Building the Kantorovich potential of five electrons on 9 sites of a body-centred cubic lattice

A finite lattice model has five electrons, at most one per site. With coordinates in units of 1/√3, the sites are A (3,1,0), B (2,0,1), C (4,0,1), D (1,1,2), E (3,1,2), F (5,1,2), G (0,0,3), H (2,2,3), J (4,2,3). The Coulomb pair energy 60/r is rounded to w = 60, 52, 37, 31, 30, 26, 24, 23, 20 at squared distances r² = 1, 4/3, 8/3, 11/3, 4, 16/3, 19/3, 20/3, 9. The mean occupations are ρ = A 0.55, B 0.55, C 0.25, D 0.95, E 0.45, F 0.2, G 0.95, H 0.75, J 0.35. A plan is a mixture of configurations (lists of occupied sites) with these means, and V is the least mean repulsion of any plan. No quantum state with these occupations has less.

The pair energies are
   B  C  D  E  F  G  H  J
A 60 60 37 52 37 24 31 31
B    52 60 60 31 37 37 30
C       31 60 60 23 30 37
D          52 26 60 60 31
E             52 31 60 60
F                20 31 60
G                   37 23
H                      52

Given any potential u on the sites, call a configuration's repulsion minus its sum of u its net energy. If c is the lowest of the 126 net energies, averaging gives V ≥ c + Σ u_i ρ_i. Start from the Fermi–Amaldi potential, 4/5 of Σ_{j≠i} w_ij ρ_j, rounded: u = A 137, B 168, C 150, D 162, E 185, F 131, G 120, H 151, J 138. The lowest is BCGHJ, with c = 358 − 168 − 150 − 120 − 151 − 138 = −369, so V ≥ −369 + 744.15 = 375.15.

If every lowest configuration has at most k electrons in a set S, but ρ(S) > k, raising u on S by δ gains δ(ρ(S) − k), until a fuller configuration ties. Each step scans many sets for an S with a large gain. It lists the configurations that are lowest, then one that ties with them soonest and its present net energy. A site written twice counts double, and is raised by 2δ.
1. S = DGH has ρ = 2.65 but gets 2 from BCGHJ. ADFGH has 3 there, at 363 − 137 − 162 − 131 − 120 − 151 = −338, so δ = 31. Now u = (137, 168, 150, 193, 185, 131, 151, 182, 138), c = −431, V ≥ 395.3.
2. S = ABDE has ρ = 2.5 but gets at most 2 from ADFGH, BCGHJ. ADEFG has 3 there, at 391 − 137 − 193 − 185 − 131 − 151 = −406, so δ = 25. Now u = (162, 193, 150, 218, 210, 131, 151, 182, 138), c = −481, V ≥ 407.8.
3. S = BCHJ has ρ = 1.9 but gets at most 1 from ADEFG, ADFGH. ABDFH has 2 there, at 410 − 162 − 193 − 218 − 131 − 182 = −476, so δ = 5. Now u = (162, 198, 155, 218, 210, 131, 151, 187, 143), c = −486, V ≥ 412.3.
4. S = ABCEGHJ has ρ = 3.85 but gets 3 from ABDFH, ADFGH, BDFGH. ABFGH has 4 there, at 345 − 162 − 198 − 131 − 151 − 187 = −484, so δ = 2. Now u = (164, 200, 157, 218, 212, 131, 153, 189, 145), c = −492, V ≥ 414.
5. S = ABCDGHJ has ρ = 4.35 but gets 4 from ABDFH, ABFGH, ADEGH, ADFGH, BDFGH. BCDGH has 5 there, at 427 − 200 − 157 − 218 − 153 − 189 = −490, so δ = 2. Now u = (166, 202, 159, 220, 212, 131, 155, 191, 147), c = −500, V ≥ 414.7.
6. S = J has ρ = 0.35 but gets none from ABDFH, ABFGH, ADEGH, ADFGH, BCDGH, BDFGH. ABGHJ has 1 there, at 362 − 166 − 202 − 155 − 191 − 147 = −499, so δ = 1. Now u = (166, 202, 159, 220, 212, 131, 155, 191, 148), c = −500, V ≥ 415.05.
7. S = ABDDGHJ has ρ = 5.05 but gets at most 5 from ABDFH, ABFGH, ABGHJ, ADEGH, ADEGJ, ADFGH, BCDGH, BCDGJ, BCDHJ, BDFGH. ABDGJ has 6 there, at 393 − 166 − 202 − 220 − 155 − 148 = −498, so δ = 2. Now u = (168, 204, 159, 224, 212, 131, 157, 193, 150), c = −510, V ≥ 415.15.

The lowest configurations can now be mixed into ρ, and such a plan attains the bound:
probability | configuration | repulsion | sum of u
0.45 | ADEGH | 37 + 52 + 24 + 31 + 52 + 60 + 60 + 31 + 60 + 37 = 444 | 954
0.25 | BCDGJ | 52 + 60 + 37 + 30 + 31 + 23 + 37 + 60 + 31 + 23 = 384 | 894
0.2 | BDFGH | 60 + 31 + 37 + 37 + 26 + 60 + 60 + 20 + 31 + 37 = 399 | 909
0.05 | ABDHJ | 60 + 37 + 31 + 31 + 60 + 37 + 30 + 60 + 31 + 52 = 429 | 939
0.05 | ABGHJ | 60 + 24 + 31 + 31 + 37 + 37 + 30 + 37 + 23 + 52 = 362 | 872
Hence V = 0.45·444 + 0.25·384 + 0.2·399 + 0.05·429 + 0.05·362 = 415.15, which is 49.71 below the mean field, Σ_{i<j} w_ij ρ_i ρ_j ≈ 464.86. Relative to that 49.71, the gap was 80% initially, 15% after step 2, 2.3% after step 4 and 0.20% after step 6.